Handy–Bessis bounds for the potential x⁴ − 3x² on x > 0

A particle is held in x > 0 by a hard wall, where ψ = 0. It has H = ½p² + V, with V = x⁴ − 3x² and ħ = m = 1. Bound the lowest level, E₀.

Bounds, including derived ones, are rounded outwards (lower ones down, upper ones up). Widths and widening factors come from the printed numbers.

The lowest state has no node, so μₜ = ∫xᵗψ dx are the moments of a positive measure. For a test function h, (H − E)h = R with
  R = −0.5h″ + (x⁴ − 3x² − E)h.
At E = E₀, ∫Rψ dx = −σh(0), where σ = 0.5|ψ′| at x = 0. Taking h = xᵗ gives
  μₜ₊₄ − 3μₜ₊₂ − Eμₜ − 0.5t(t − 1)μₜ₋₂ + σδₜ₀ = 0
With μ₀ = 1, in terms of E, μ₁, μ₂, μ₃ and μ₄,
  σ = E + 3μ₂ − μ₄
  μ₅ = Eμ₁ + 3μ₃
  μ₆ = 1 + Eμ₂ + 3μ₄
  μ₇ = 3μ₁ + 3Eμ₁ + 9μ₃ + Eμ₃

Their Hankel matrix must be positive, also when weighted by x. For instance,
  μ₃μ₅ − μ₄² = Eμ₁μ₃ + 3μ₃² − μ₄² ≥ 0
  μ₄μ₆ − μ₅² = μ₄ − E²μ₁² − 6Eμ₁μ₃ + Eμ₂μ₄ − 9μ₃² + 3μ₄² ≥ 0
Where that fails, some h has R > 0 and is not negative at a wall, which the integral above forbids at E₀. At E = −1.6,
  h = x⁴ − 20x² + 35x + 1
  h″ = 12x² − 40
  R = x⁸ − 23x⁶ + 35x⁵ + 62.6x⁴ − 105x³ − 41x² + 56x + 21.6
R is positive for x > 0, with minimum 0.25 at x ≈ 1.28. As h > 0 too, the local energy E + R/h exceeds E, and E₀ > −1.6 (Barta).
At E = 0,
  h = x⁶ − 6.7x⁵ + 14x⁴ − 7x³ − 3x² − 3x + 0.1
  h″ = 30x⁴ − 134x³ + 168x² − 42x − 6
  R = x¹⁰ − 6.7x⁹ + 11x⁸ + 13.1x⁷ − 45x⁶ + 18x⁵ − 5.9x⁴ + 76x³ − 84.3x² + 21x + 3
R is positive for x > 0, with minimum 0.19 at x ≈ 0.749. Here h(0) = 0.1, and h changes sign at x ≈ 0.0322 and 2.06. Kept only where h < 0, so that hR < 0, the test function is a trial state of energy below E, so E₀ < 0.
The table has the best bounds found as more moments are used, each with an exactly checked h. Diagonalization guides the search for E. The interval's width is relative to the first excitation energy, E₁ − E₀ ≈ 3.72.

moments up to | matrix size | E₀ | width | seconds
x⁴ | 3 | ≥ −2.3 | — | 0.03
x⁶ | 4 | ≥ −2.3 | — | 0.04
x⁸ | 5 | ≥ −1.3 | — | 0.04
x¹⁰ | 6 | [−0.98, −0.21] | 0.21 | 0.05
x¹² | 7 | [−0.63, −0.31] | 0.086 | 0.05
x¹⁴ | 8 | [−0.60, −0.520] | 0.022 | 0.06
x¹⁶ | 9 | [−0.548, −0.527] | 0.0056 | 0.07
x²⁰ | 11 | [−0.54242, −0.5412] | 3.3×10⁻⁴ | 0.1
x²⁴ | 13 | [−0.542139, −0.542078] | 1.6×10⁻⁵ | 0.2
x²⁸ | 15 | [−0.5421259, −0.5421229] | 8.1×10⁻⁷ | 0.2
x³² | 17 | [−0.54212529, −0.54212515] | 3.8×10⁻⁸ | 0.3

With moments up to x¹²: leaving out the matrix weighted by x widens the interval to [−1.3, −0.09], by a factor of 3.8. Any positive factor may multiply both the measure and the test function, which changes the recursion. With moments up to x¹², and factors scaled to the diagonalized state's size:

factor | E₀ | width
exp(−0.6x) | [−0.71, −0.42] | 0.078
exp(−1.4x) | [−0.75, −0.46] | 0.078
exp(−3x) | [−0.63, −0.19] | 0.12
exp(−0.2x²) | [−0.66, −0.47] | 0.051
exp(−0.6x²) | [−0.582, −0.500] | 0.022
exp(−1.4x²) | [−0.60, −0.533] | 0.018

With the factor exp(−1.4x²),
  R = −0.5h″ + 2.8xh′ + (x⁴ − 6.92x² + 1.4 − E)h
  μₜ₊₄ − 6.92μₜ₊₂ + [1.4(2t + 1) − E]μₜ − 0.5t(t − 1)μₜ₋₂ + σδₜ₀ = 0
At E = −0.66,
  h = x⁶ + 20x⁵ − 20x⁴ + 27x³ − 4x² + 9.4x + 0.1
  h′ = 6x⁵ + 100x⁴ − 80x³ + 81x² − 8x + 9.4
  h″ = 30x⁴ + 400x³ − 240x² + 162x − 8
  R = x¹⁰ + 20x⁹ − 26.92x⁸ − 111.4x⁷ + 153.26x⁶ + 143.76x⁵ − 252.42x⁴ + 17.372x³ + 88.668x² − 35.316x + 4.206
R is positive for x > 0, with minimum 0.37 at x ≈ 0.250. Also h > 0, so E₀ > −0.66.
At E = −0.53,
  h = x⁸ − 4.4x⁷ + 7.2x⁶ − 7.6x⁵ + 3.2x⁴ − 2.4x³ − 0.019x² − 1.0524x + 0.0002
  h′ = 8x⁷ − 30.8x⁶ + 43.2x⁵ − 38x⁴ + 12.8x³ − 7.2x² − 0.038x − 1.0524
  h″ = 56x⁶ − 184.8x⁵ + 216x⁴ − 152x³ + 38.4x² − 14.4x − 0.038
  R = x¹² − 4.4x¹¹ + 0.28x¹⁰ + 22.848x⁹ − 22.294x⁸ − 44.54x⁷ + 84.693x⁶ − 13.1124x⁵ − 65.85232x⁴ + 58.490608x³ − 19.344454x² + 2.222148x + 0.019386
R is positive for x > 0, with minimum 5.7×10⁻⁴ at x ≈ 0.854. Here h(0) = 0.0002, and h changes sign at x ≈ 1.90×10⁻⁴ and 2.64, so E₀ < −0.53.

moments up to | E₀ with this factor | width | seconds
x⁴ | ≥ −10.7 | — | 0.03
x⁶ | ≥ −4.3 | — | 0.04
x⁸ | [−1.2, 1.3] | 0.67 | 0.04
x¹⁰ | [−0.63, −0.23] | 0.11 | 0.05
x¹² | [−0.60, −0.533] | 0.018 | 0.05
x¹⁴ | [−0.5469, −0.535] | 0.0032 | 0.06
x¹⁶ | [−0.54254, −0.5407] | 4.9×10⁻⁴ | 0.08
x²⁰ | [−0.542137, −0.542095] | 1.1×10⁻⁵ | 0.1
x²⁴ | [−0.5421260, −0.54212510] | 2.4×10⁻⁷ | 0.2

Together, these bounds put E₀ in [−0.54212529, −0.54212515].

Let E* be the lowest level for V = x⁴ − 1.5x². With test functions exp(−1.4x²) h,
  R = −0.5h″ + 2.8xh′ + (x⁴ − 5.42x² + 1.4 − E)h
  μₜ₊₄ − 5.42μₜ₊₂ + [1.4(2t + 1) − E]μₜ − 0.5t(t − 1)μₜ₋₂ + σδₜ₀ = 0
  σ = −1.4 + E + 5.42μ₂ − μ₄
  μ₅ = −4.2μ₁ + Eμ₁ + 5.42μ₃
  μ₆ = 1 − 7μ₂ + Eμ₂ + 5.42μ₄
At E = 1,
  h = x⁴ + x³ − 0.2x² + 1.6x + 0.01
  h′ = 4x³ + 3x² − 0.4x + 1.6
  h″ = 12x² + 6x − 0.4
  R = x⁸ + x⁷ − 5.62x⁶ − 3.82x⁵ + 12.694x⁴ + 0.128x³ − 7.2542x² + 2.12x + 0.204
R is positive for x > 0, with minimum 0.023 at x ≈ 0.603. Also h > 0, so E* > 1.
At E = 1.24,
  h = x⁶ − 3x⁵ + 2x⁴ − 2.5x³ − 0.1x² − 1.86x + 0.004
  h′ = 6x⁵ − 15x⁴ + 8x³ − 7.5x² − 0.2x − 1.86
  h″ = 30x⁴ − 60x³ + 24x² − 15x − 0.2
  R = x¹⁰ − 3x⁹ − 3.42x⁸ + 13.76x⁷ + 6.02x⁶ − 30.79x⁵ + 8.266x⁴ + 18.6812x³ − 12.59768x² + 1.9944x + 0.10064
R is positive for x > 0, with minimum 0.014 at x ≈ 0.444. Here h(0) = 0.004, and h changes sign at x ≈ 0.00215 and 2.64, so E* < 1.24.
Moments up to x²⁴ put E* in [1.16277884, 1.16277895], and E* − E₀ in [1.70490399, 1.70490424].